Ground-state phase diagram of the hard-core lattice gas on the star lattice

The infinite star lattice has sites (0,−5), (−5,0), (5,0), (3,1), (1,3), (0,5), repeated with periods (4,4) and (−4,8), with metric R² = x² + xy + y². Each site has an occupation n = 0 or 1, and H = Σ V nᵢnⱼ − Σ μ nᵢ, counting each pair once, with couplings labelled by symmetry class. No two particles may form a pair of class 1, 2, 3 or 4.

class | R² | example | pairs per site
1 | 3 | (5,0) to (3,1) | 1
2 | 4 | (3,1) to (1,3) | 1/2
3 | 13 | (5,0) to (1,3) | 2
4 | 25 | (5,0) to (0,5) | 1
5 | 27 | (7,0) to (1,3) | 1
6 | 28 | (5,0) to (−1,4) | 1
7 | 39 | (−4,1) to (1,3) | 2

Bound the ground-state energy per site, E₀, for all real V₅, V₆, V₇ and μ.

With spatial averages θ = ⟨n⟩ and P = ⟨nᵢnⱼ⟩, the energy per site is E = −μθ + V₅P₅ + V₆P₆ + 2V₇P₇. An inequality that holds in every state of a small cluster can be averaged over all the cluster's symmetry images. That makes it a linear constraint on these moments in any configuration, periodic or not. Below, a, b, c, … are the values on a cluster's sites, in order, and brackets give the classes of their pairs.

On the triangle a (7,0), b (1,3), c (0,5) [bc excluded; ab in class 5; ac in 7], the integer N = b+c−a has ⟨N⟩ = θ and ⟨N²⟩ = 3θ − 2P₅ − 2P₇, so N(N−1) ≥ 0 gives L₁ = θ − P₅ − P₇ ≥ 0.
On the triangle a (3,−4), b (5,0), c (1,3) [bc excluded; ab in 6; ac in 7], (b+c−a)(b+c−a−1) ≥ 0 gives L₂ = θ − P₆ − P₇ ≥ 0.
On a (1,−4), b (−5,0), c (−3,4), d (3,1) [cd in 5; ab, bc in 6; da in 7], one of a = b, b = c, c = d, d ≠ a must fail. Their failure rates obey 2(2θ − 2P₆) + (2θ − 2P₅) + (1 − 2θ + 2P₇) ≥ 1, or L₃ = 2θ − P₅ − 2P₆ + P₇ ≥ 0.
On a (4,−1), b (5,0), c (3,1), d (1,3), e (−1,4), f (0,5) [ab, ac, ad, ae, bc, bd, bf, cd, ce, cf, de, df, ef excluded; af, be in 6], N = a+b+c+d+e+f has ⟨N⟩ = 6θ and ⟨N²⟩ = 6θ + 4P₆, so (N−1)(N−2) ≥ 0 gives L₄ = 1 − 6θ + 2P₆ ≥ 0.
On a (4,−3), b (4,−1), c (5,0), d (7,0), e (3,1), f (1,3) [ab, ac, ae, bc, bd, be, bf, cd, ce, cf, de, ef excluded; ad, af, df in 5], N = a+b+c+d+e+f has ⟨N⟩ = 6θ and ⟨N²⟩ = 6θ + 6P₅, so (N−1)(N−2) ≥ 0 gives L₅ = 1 − 6θ + 3P₅ ≥ 0.
On a (−1,−3), b (−3,−1), c (4,−1), d (−4,1), e (3,1), f (−4,3), g (1,3), k (−3,4), l (−1,4), add these lines, whose means follow the arrows:
  e − (b + c + d + f + g + k + l) → −6θ
  dl − ek → 0, in class 5
  2ak + bl + ck + dg + ef → 6P₇
  bg + cf − 2ae → 0, in a further class 8′, with R² = 48
  bc − de → 0, in a further class 9, with R² = 49
  cd − be → 0, in a further class 10, with R² = 52
Over 32 allowed states the least sum is −1, so L₆ = 1 − 6θ + 6P₇ ≥ 0.

These, with the obvious P₅ ≥ 0, P₆ ≥ 0 and P₇ ≥ 0, enclose a polytope with 8 vertices. As E is linear, its least value at a vertex bounds E₀ from below.

vertex | k with Lₖ = 0 | θ | P₅ | P₆ | P₇ | E
I | 4, 5, 6 | 1/6 | 0 | 0 | 0 | −μ/6
II | 1, 2, 3 | 0 | 0 | 0 | 0 | 0
III | 2, 3, 5, 6 | 1/6 | 0 | 1/6 | 0 | (V₆ − μ)/6
IV | 2, 4, 5, 6 | 2/9 | 1/9 | 1/6 | 1/18 | (2V₅ + 3V₆ + 2V₇ − 4μ)/18
V | 1, 4, 6 | 1/6 | 1/6 | 0 | 0 | (V₅ − μ)/6
VI | 1, 2, 4, 5 | 1/6 | 0 | 0 | 1/6 | (2V₇ − μ)/6
VII | 1, 2, 3, 4, 6 | 2/9 | 1/6 | 1/6 | 1/18 | (3V₅ + 3V₆ + 2V₇ − 4μ)/18
VIII | 1, 3, 6 | 1/6 | 1/6 | 1/12 | 0 | (2V₅ + V₆ − 2μ)/12

Periodic structures realize these:
I: particles only where 2x + y ≡ 2 mod 6 (6-site cell).
II: the empty lattice.
III: particles only where x − y ≡ 2 mod 8 (12-site cell).
IV: particles only where 8x + y ≡ 1, 11 mod 18 (18-site cell).
V: particles only at (3,1), (−3,4), (0,7), with periods (12,0), (0,12) (18-site cell).
VI: particles only at (1,−4), (3,1), (−4,3), with periods (12,0), (0,12) (18-site cell).
VII: particles only at (0,−5), (4,−3), (−8,−1), (7,0), (−4,1), (1,3), (9,4), (−1,9), with periods (16,−8), (4,16) (36-site cell).
VIII: particles only at (4,−3), (−8,−1), (7,0), (1,3), (9,4), (−1,9), with periods (16,−8), (4,16) (36-site cell).

As all 8 are realized, the bound is always exact. A realized vertex is a ground state wherever no adjacent vertex (in brackets) is lower, for example:
VI: V₇ ≤ 0 (I), μ ≥ 2V₇ (II), V₆ ≥ 2V₇ (III), 2V₅ + 3V₆ ≥ 4V₇ + μ (IV), V₅ ≥ 2V₇ (V), 3V₅ + 3V₆ ≥ 4V₇ + μ (VII).
VII: 4μ ≥ 3V₅ + 3V₆ + 2V₇ (II), μ ≥ 3V₅ + 2V₇ (III), V₅ ≤ 0 (IV), μ ≥ 3V₆ + 2V₇ (V), 4V₇ + μ ≥ 3V₅ + 3V₆ (VI), 2μ ≥ 3V₆ + 4V₇ (VIII).
VIII: 2μ ≥ 2V₅ + V₆ (II), V₆ ≥ 2V₅ (III), V₆ ≤ 0 (V), 3V₆ + 4V₇ ≥ 2μ (VII).

The last table starts from the box in which each moment has its own range, and admits the Lₖ by cluster size. It counts the region's vertices and those that a structure realizes. The searches whose results were kept took 0.09 s, with candidate clusters and inequalities already listed.

inequalities | vertices | realized | relative volume
none | 16 | 1 | 11900
up to 3 sites | 6 | 1 | 993
up to 4 sites | 7 | 1 | 931
up to 6 sites | 9 | 6 | 1.09
up to 9 sites | 8 | 8 | 1.00